A quantum dot of six unit cubes in two layers

Layer 1:
A · ·
B C D
E · ·

Layer 2:
· · ·
· · ·
F · ·

Layers are stacked along z, with x to the right and y up the page. Bound the lowest eigenvalue λ of the continuum −∇² in the union of A to F, with ψ = 0 on its surface. How much does λ rise when one cube is removed?

Bounds, including those on each rise, are rounded outwards (lower ones down, upper ones up). Gaps and rises come from the printed bounds.

Enlarging the dot lowers λ, so the enclosing 3×3×2 box gives λ ≥ π²(1/9 + 1/9 + 1/4) ≥ 4.660. The ball of the same volume 6, with a radius just under 1.1273, lies lower too (Faber–Krahn), so λ ≥ π²/1.1273² ≥ 7.766. Along a wall-to-wall chord of length ℓ, the kinetic energy is at least π²/ℓ² per unit probability. Summed over the axis-parallel chords through a point, 1/ℓ² is 1/9 + 1/9 + 1 = 11/9 in B; 1/9 + 1/4 + 1 = 49/36 in E; 1/9 + 1 + 1 = 19/9 in A, C and D; 1/4 + 1 + 1 = 9/4 in F. So λ ≥ 11π²/9 ≥ 12.06.

A plane section, which costs at least its own lowest level (certified separately), can replace two of the chords. Each cube then pays for its section and for the chord normal to it.

normal | sections and their lower bounds | a cheapest cube | λ ≥
x | ABEF 9.35; C, D 19.73 | B: 9.35 + π²/9 | 10.44
y | BCD 10.96; EF 12.33; A 19.73 | B: 10.96 + π²/9 | 12.05
z | ABCDE 8.00; F 19.73 | E: 8.00 + π²/4 | 10.46

The inscribed 1×3×1 box ABE gives λ ≤ 19π²/9 ≤ 20.84. A better trial state mixes the normalized ground states of three boxes, each extended by zero: u₁ on ABE (1×3×1, level 20.84), u₂ on BCD (3×1×1, level 20.84) and u₃ on EF (1×1×2, level 22.21). Where they overlap, (∫uᵢuⱼ, ∫∇uᵢ·∇uⱼ) is (0.256, 3.10) for u₁u₂; (0.214, 2.89) for u₁u₃. These are rounded to the safe side, and ψ = 10u₁ + 9u₂ + 4u₃ has ∫ψ² ≥ 260.2 and ∫|∇ψ|² ≤ 4916.6, so λ ≤ 18.90.

Hersch's method gives each shared face its own number p, and adds p∫ψ² over that face to the energy on one side and −p∫ψ² on the other, which changes nothing in total. Each cube then separates into intervals with these Robin coefficients at their ends (∞ at walls), and λ is at least the lowest cube's level. The table gives each interval's two coefficients and its ground state, with rounded constants and coordinates measured within the cube, and adds up the exact levels, each rounded down.

cube | x ends: ground state | y | z | level ≥
A | (∞, ∞): sin(πx) | (−1.9, ∞): sinh(1.80(1−y)) | (∞, ∞): sin(πz) | 9.86 − 3.24 + 9.86 = 16.48
B | (∞, 1.8): sin(2.25x) | (0.4, 1.9): cos(1.28y − 0.30) | (∞, ∞): sin(πz) | 5.04 + 1.63 + 9.86 = 16.53
C | (−1.8, 1.9): sinh(1.80(1−x) + 1.8) | (∞, ∞): sin(πy) | (∞, ∞): sin(πz) | −3.24 + 9.86 + 9.86 = 16.48
D | (−1.9, ∞): sinh(1.80(1−x)) | (∞, ∞): sin(πy) | (∞, ∞): sin(πz) | −3.24 + 9.86 + 9.86 = 16.48
E | (∞, ∞): sin(πx) | (∞, −0.4): sin(1.26y) | (∞, 1.9): sin(2.27z) | 9.86 + 1.59 + 5.14 = 16.59
F | (∞, ∞): sin(πx) | (∞, ∞): sin(πy) | (−1.9, ∞): sinh(1.80(1−z)) | 9.86 + 9.86 − 3.24 = 16.48

Hence λ ≥ 16.48, set by A, C, D and F, which beats the planes' 12.05. Subdividing tightens this. Each row below uses the optimal p on its grid for the lower bound, and Rayleigh–Ritz with piecewise triquadratic functions for the upper one. Graded parts grow as 1:3:5 from both ends.

parts per side | numbers p | functions | lower | upper | gap/upper | time
1 | 5 | 11 | 16.55 | 17.96 | 7.9% | 10 ms
2 equal | 92 | 207 | 16.79 | 17.73 | 5.3% | 30 ms
4 equal | 944 | 2303 | 17.16 | 17.58 | 2.4% | 0.2 s
4 graded | 944 | 2303 | 17.27 | 17.57 | 1.7% | 0.2 s
6 graded | 3420 | 8591 | 17.39 | 17.54 | 0.86% | 1.2 s

Removing a cube can only raise λ. The same method encloses the new level, here for five of the cubes, favouring the well-occupied ones, beside the (uncertified) probability that each held before. Rises are measured from [17.39, 17.54].

removed | probability | lower | upper | rise
A | 6.0% | 18.12 | 18.43 | 3.3% to 6.0%
B, which cuts off A and CD | 56% | 22.20 | 22.24 | 26% to 28%
C, which cuts off D | 14% | 19.11 | 19.31 | 8.9% to 12%
D | 0.5% | 17.33 | 17.63 | at most 1.4%
E, which cuts off F | 21% | 19.11 | 19.31 | 8.9% to 12%